Orientation of ²⁷Al⁷⁹Br in 20 kV/cm

Treat ²⁷Al⁷⁹Br as a rigid linear rotor with B = 4.666 GHz. A static field of 20 kV/cm acts on its dipole of 1.96 D (B3LYP/def2-TZVPPD). The coupling is 0.5034 GHz per D·kV/cm. In units of B, rounded, with constants dropped and nuclear spin ignored,

H = J² − 4.23 cos θ,

where θ is the angle between axis and field. The angular momentum J has projection M = 0 on the field. Bound the lowest energy E in this sector, and its ⟨cos θ⟩. All claims are about this model, not about experiment.

Bounds, including derived ones and the tabulated min U and max U, are rounded outwards (lower ones down, upper ones up). Slacks come from the printed numbers.

Put c = cos θ and write the state's θ dependence as f(c). Then H takes f to −(1 − c²)f″ + 2cf′ + (−4.23c)f. Dropping the derivatives gives E ≥ −4.23, from c = 1. The field-free state f = 1 has ⟨c⟩ = 0 and ⟨c²⟩ = 1/3, so E ≤ 0.000.

For f = exp(∫W dc) the local energy is

U = −4.23c + 2cW − (1 − c²)(W′ + W²),

and Barta's inequalities put E between its least and greatest values on [−1, 1]. The least is concave in W, so finding a good polynomial W is a convex problem.

W = 1.2 gives U = −1.44 − 1.83c + 1.44c², with minimum −2.021 at c = 0.64.

W = 1.432 − 0.262c gives U ≈ −1.78862 − 0.61563c + 1.19598c² − 0.75037c³ + 0.06864c⁴, with minima −1.8898 at c = 0.4 and −1.8900 at c = 1.

W = 1.5196 − 0.449c + 0.116c² gives U ≈ −1.860184 − 0.058199c + 0.408036c² − 0.796433c³ + 0.540692c⁴ − 0.104168c⁵ + 0.013456c⁶, with minima −1.86267 at c = 0.1 and −1.86286 at c = 0.85.

In the table, Ritz's upper bound uses a polynomial f of one degree more than W. Degree 25 gives E ≤ −1.85320659, which is 1.85 below the field-free state's energy. Slack is the distance from min U up to that bound, relative to 1.85. The moments are those of the dual optimum, an uncertified distribution on the lowest points of U.

degree of W | min U | slack | max U | Ritz | ⟨c⟩ | ⟨c²⟩ | time
0 | −2.03 | 9.6% | 1.9 | −1.63 | 0.663 | 0.440 | 40 ms
1 | −1.890 | 2.0% | 0.9 | −1.8435 | 0.651 | 0.509 | 50 ms
2 | −1.8629 | 0.52% | 0.1 | −1.85305 | 0.650 | 0.519 | 70 ms
3 | −1.8568 | 0.19% | −0.4 | −1.8532055 | 0.650 | 0.522 | 80 ms
5 | −1.85378 | 0.031% | −1.24 | −1.85320659 | 0.650 | 0.523 | 200 ms
7 | −1.85332 | 0.0061% | −1.63 | −1.85320659 | 0.650 | 0.523 | 200 ms
10 | −1.8532151 | 0.00046% | −1.824 | −1.85320659 | 0.650 | 0.523 | 600 ms

The state of degree 25 has ⟨c⟩ = 0.650 and ⟨c²⟩ = 0.523. Altogether −1.8532151 ≤ E ≤ −1.85320659, or about −8.647 GHz for ²⁷Al⁷⁹Br. Barta's lower bound is closer than Ritz's upper one at degree 0. The constant W = 4.23/2 would make U flat, and the bound exact, if the cos²θ coupling were W² ≈ 4.47 in place of 0.

E is concave in the coupling x = 4.23 of cos θ, with slope −⟨cos θ⟩. Lower bounds on either side (each from its own W), with the Ritz bound at x (rounded up), therefore enclose the slope. W of degree 0 gives E ≥ −0.31 at x = 1.23 and E ≥ −4.15 at 7.23, so (−0.31 + 1.85)/3 ≤ ⟨cos θ⟩ ≤ (−1.85 + 4.15)/3, or 0.51 ≤ ⟨cos θ⟩ ≤ 0.77. W of degree 1 gives E ≥ −1.27 at x = 3.23 and E ≥ −2.56 at 5.23, so (−1.27 + 1.85)/1 ≤ ⟨cos θ⟩ ≤ (−1.85 + 2.56)/1, or 0.58 ≤ ⟨cos θ⟩ ≤ 0.71. W of degree 10 gives E ≥ −1.833731 at x = 4.2 and E ≥ −1.87274 at 4.26, so (−1.833731 + 1.853206)/0.03 ≤ ⟨cos θ⟩ ≤ (−1.853206 + 1.87274)/0.03, or 0.6491 ≤ ⟨cos θ⟩ ≤ 0.6512. The mean dipole of ²⁷Al⁷⁹Br along the field is between 1.2722 and 1.2764 D.

Gaps and ratios use the printed bounds unless stated. Intermediate decimals and uncertified values are each rounded from full precision. The final lower bound is the table's at degree 10.